A particle in a polyiamond of 38 triangles

·· ▲A ▼B ▲C ·· ·· ·· ·· ··
▲D ▼E ▲F ▼G ▲H ▼I ▲J ·· ··
▼K ▲L ▼M ▲N ▼O ▲P ▼Q ▲R ▼S
▲T ▼U ▲V ▼W ▲X ▼Y ▲Z ▼a ▲b
·· ▲c ▼d ▲e ▼f ▲g ▼h ▲i ··
▲j ▼k ·· ▼l ·· ·· ·· ·· ··

These equilateral triangles of side 1 are joined along their common edges. Bound the lowest eigenvalue λ₁ of the continuum −∇² with hard walls. Then enclose the next levels.

Bounds are rounded outwards (lower ones down, upper ones up), and the tabulated levels μ are rounded down. Gaps and ratios come from the printed bounds.

The area is 19√3/2, so Faber–Krahn gives λ₁ ≥ 1.104. Along the three lattice directions, chord lengths ℓ are at most (5, 5, 5) in N, O and W; (5, 5, 4) in H, M, P, V, X and Y; (5, 4, 4) in F, G, L, U, d and f. Each chord costs at least π²/ℓ², |∇ψ|² is 2/3 of the three squared derivatives' sum, and no triangle, listed or not, has a smaller Σ1/ℓ² than the first, so λ₁ ≥ (2π²/3)(1/25 + 1/25 + 1/25) ≥ 0.7895.

Crouzeix–Raviart functions are linear on each triangle and match only at edge midpoints. Their lowest level μ obeys μu = 16u − 4s, where s sums u over the other edges of an edge's two triangles. By Collatz–Wielandt, the largest s/u for any positive u on the 46 inner edges bounds μ from below:

edge | u | s | s/u ≤
AB | 10 | 23 + 12 = 35 | 3.500
AE | 23 | 10 + 24 + 48 = 82 | 3.566
BC | 12 | 10 + 34 = 44 | 3.667
CG | 34 | 12 + 57 + 57 = 126 | 3.706
DE | 24 | 23 + 17 + 48 = 88 | 3.667
DK | 17 | 24 + 38 = 62 | 3.648
EF | 48 | 23 + 24 + 57 + 72 = 176 | 3.667
FG | 57 | 34 + 48 + 72 + 57 = 211 | 3.702
FM | 72 | 48 + 57 + 69 + 91 = 265 | 3.681
GH | 57 | 34 + 57 + 42 + 77 = 210 | 3.685
HI | 42 | 57 + 77 + 22 = 156 | 3.715
HO | 77 | 57 + 42 + 96 + 89 = 284 | 3.689
IJ | 22 | 42 + 38 = 80 | 3.637
JQ | 38 | 22 + 70 + 46 = 138 | 3.632
KL | 38 | 17 + 69 + 55 = 141 | 3.711
LM | 69 | 72 + 38 + 55 + 91 = 256 | 3.711
LU | 55 | 38 + 69 + 33 + 64 = 204 | 3.710
MN | 91 | 72 + 69 + 96 + 99 = 336 | 3.693
NO | 96 | 77 + 91 + 99 + 89 = 356 | 3.709
NW | 99 | 91 + 96 + 86 + 94 = 367 | 3.708
OP | 89 | 77 + 96 + 70 + 87 = 330 | 3.708
PQ | 70 | 38 + 89 + 87 + 46 = 260 | 3.715
PY | 87 | 89 + 70 + 89 + 74 = 322 | 3.702
QR | 46 | 38 + 70 + 23 + 39 = 170 | 3.696
RS | 23 | 46 + 39 = 85 | 3.696
Ra | 39 | 46 + 23 + 50 + 24 = 143 | 3.667
TU | 33 | 55 + 64 = 119 | 3.607
UV | 64 | 55 + 33 + 86 + 62 = 236 | 3.688
VW | 86 | 99 + 64 + 62 + 94 = 319 | 3.710
Vd | 62 | 64 + 86 + 33 + 47 = 230 | 3.710
WX | 94 | 99 + 86 + 89 + 75 = 349 | 3.713
XY | 89 | 87 + 94 + 75 + 74 = 330 | 3.708
Xf | 75 | 94 + 89 + 52 + 43 = 278 | 3.707
YZ | 74 | 87 + 89 + 50 + 48 = 274 | 3.703
Za | 50 | 39 + 74 + 48 + 24 = 185 | 3.700
Zh | 48 | 74 + 50 + 31 + 22 = 177 | 3.688
ab | 24 | 39 + 50 = 89 | 3.709
cd | 33 | 62 + 10 + 47 = 119 | 3.607
ck | 10 | 33 + 3 = 36 | 3.600
de | 47 | 62 + 33 + 52 + 27 = 174 | 3.703
ef | 52 | 75 + 47 + 27 + 43 = 192 | 3.693
el | 27 | 47 + 52 = 99 | 3.667
fg | 43 | 75 + 52 + 31 = 158 | 3.675
gh | 31 | 48 + 43 + 22 = 113 | 3.646
hi | 22 | 48 + 31 = 79 | 3.591
jk | 3 | 10 | 3.334

So μ ≥ 16 − 4×26/7 = 8/7, from HI and PQ. Liu's bound 1/λ₁ ≤ 1/μ + (0.1893h)² allows for what such functions miss on triangles of side h. With h = 1 it gives λ₁ ≥ 1.097. From above, take a continuous piecewise linear ψ with these values on the lattice with h = 1/2, where dots lie on the wall:

         ·   ·   ·
       ·   2   3   ·
     ·   4   6   5   ·   ·   ·
   ·   5   9  11  10   7   5   ·
 ·   4   9  14  16  15  12   7   ·   ·   ·
   ·   6  13  17  19  17  13   7   2   ·
     ·   8  15  19  19  16  11   5   ·
   ·   3   9  15  17  16  13   7   2   ·
 ·   ·   ·   8  12  13  11   7   ·   ·   ·
       ·   3   6   7   7   5   2   ·
     ·   1   ·   2   ·   ·   ·   ·   ·
   ·   0   ·   ·   ·
 ·   ·   ·       ·

With Σψ² = 6043 and Σψψ′ = 16489 over neighbouring pairs, λ₁ ≤ 32(18129 − 16489)/(18129 + 16489) ≤ 1.516. On finer meshes, the same two methods give:

h | edges | μ | lower | upper | gap/upper | time
1/2 | 206 | 1.333 | 1.317 | 1.505 | 12% | 10 ms
1/4 | 868 | 1.3795 | 1.375 | 1.442 | 4.6% | 20 ms
1/8 | 3560 | 1.3968 | 1.395 | 1.421 | 1.8% | 50 ms
1/16 | 14416 | 1.4035 | 1.4032 | 1.4127 | 0.67% | 0.9 s (also bounding λ₂ to λ₉)

The finest mesh also proves λ₂ ≥ ρ = 3.06. For a normalized trial state u of energy Λ < ρ and a field σ with div σ = −Λu, let η² = ∫|σ − ∇u|². Lehmann–Goerisch gives 1/λ₁ ≤ 1/Λ + ρη²/(Λ²(ρ − Λ)).

degree | triangles | η² | lower | upper Λ | gap/upper | time
2 | 152 | 0.0173 | 1.388 | 1.4203 | 2.3% | 10 ms
4 | 152 | 0.0042 | 1.4028 | 1.4106 | 0.55% | 20 ms
2 | 312, graded | 0.0024 | 1.4056 | 1.4101 | 0.32% | 20 ms
4 | 472, graded | 2.0×10⁻⁵ | 1.407916 | 1.407954 | 0.0027% | 50 ms

With λ₆ ≥ 7.24 and five trial states of degree 4, the matrix form of the same bound gives:

level | Liu, h = 1/16 | lower | upper | upper over λ₁'s
2 | 3.064 | 3.07217 | 3.07227 | 2.18
3 | 3.840 | 3.85858 | 3.85890 | 2.74
4 | 5.427 | 5.44222 | 5.44262 | 3.87
5 | 6.268 | 6.28991 | 6.29071 | 4.47